The one-dimensional soft-Coulomb model of H₂

Two electrons on a continuous line repel by w(r) = 1/√(r² + 1), in atomic units. Fixed nuclei of charges 1 and 1 at x = −0.75 and 0.75 attract each with v(x) = −1/√((x + 0.75)² + 1) − 1/√((x − 0.75)² + 1). E is the lowest singlet, and E′ the lowest triplet. Nuclear repulsion is not included.

Bounds, including those on v and orbital energies, are rounded outwards (lower ones down, upper ones up). Gaps come from the printed numbers.

Cutting the line at ±12 with Neumann conditions can only lower E, and v ≥ −0.167 outside. With one or two electrons out there, their repulsion dropped and the rest bounded as below, the energy is at least −1.338 − 0.167 = −1.505 or −2 × 0.167 = −0.334. So a lower bound for |x| < 12 holds on the whole line, up to −1.505.

At the nuclei, v(0.75) = −1/√3.25 − 1 = −1.555. Inside the cuts, orbitals 1 to 7 have energies of at least −1.338, −0.814, −0.474, −0.316, −0.225, −0.177, −0.120. Dropping w gives E ≥ −2 × 1.338 = −2.676.

A preliminary trial state gives E ≤ −2. Bazley's inequality w ≥ P[P(w + c)⁻¹P]⁻¹P − c holds for any projection P and shift c > 0. If P keeps the orbital products with energy under the cutoff −2 + c, all others stay at or above −2, and a finite matrix gives the bound. For the orbitals (1,1) alone, ⟨w⟩ ≈ 0.716 would become 1/1.037 − 0.3 ≈ 0.664 at c = 0.3. The cutoff −1.7 keeps (1,1), (1,2) and (1,3), where 1/(w + 0.3) ≈ [[1.037, 0, −0.148], [0, 1.103, 0], [−0.148, 0, 1.546]]. From unrounded entries and orbital energies, H becomes [[−1.999, 0, 0.094], [0, −1.545, 0], [0.094, 0, −1.456]], which gives −2.015. The best trial state's main configurations in the first eight orbitals have these uncertified weights.
orbitals | energy | in that matrix's lowest state | in the best trial state (hard-wall orbitals)
(1,1) | −2 × 1.338 = −2.676 | 0.9725 | 0.9432
(1,3) | −1.338 − 0.474 = −1.812 | 0.0275 | 0.0317
(2,2) | −2 × 0.814 = −1.628 | left out | 0.0200
(1,5) | −1.338 − 0.225 = −1.563 | left out | 0.0018
(1,7) | −1.338 − 0.120 = −1.458 | left out | 0.0009
(2,4) | −0.814 − 0.316 = −1.130 | left out | 0.0007
all others | – | under 0.0005 | 0.0017

Rayleigh–Ritz with walls at ±12 gives upper bounds, and gaps are relative to w's effect, 0.670.
c | cutoff | Neumann states | lower | upper | gap | time
0.3 | −1.7 | 3 | −2.015 | −1.980 | 5.2% | 20 ms
0.7 | −1.3 | 9 | −2.0087 | −2.0024 | 0.94% | 20 ms
1.5 | −0.5 | 30 | −2.0069 | −2.0051 | 0.27% | 30 ms
3 | 1 | 108 | −2.00638 | −2.00607 | 0.046% | 30 ms
10 | 8 | 442 | −2.0062931 | −2.0062875 | 0.00084% | 0.17 s
So −2.0062931 ≤ E ≤ −2.0062875. Removing one electron leaves H₂⁺ in [−1.33796, −1.33795], costing 0.6683275 to 0.6683431.

The same method encloses the other state.
state | bound without w (inside the cuts) | main orbitals and weight | lower | upper | minus E
lowest triplet | −2.152 | (1,2), 96% | −1.7369771 | −1.7369729 | [0.2693104, 0.2693202]

Moving the two nuclei gives:
distance | nuclear repulsion | that plus E | E′ − E
0.5 | w(0.5) = 0.8944 | [−1.31148, −1.31147] | [0.40117, 0.40119]
1 | w(1) = 0.7071 | [−1.41302, −1.41301] | [0.34486, 0.34488]
1.5 | w(1.5) = 0.554700196 | [−1.4515930, −1.4515873] | [0.2693104, 0.2693202]
2 | w(2) = 0.4472 | [−1.44190, −1.44189] | [0.19161, 0.19164]
3 | w(3) = 0.3162 | [−1.38472, −1.38471] | [0.07358, 0.07360]
So along this path the total has a local minimum between 1 and 2.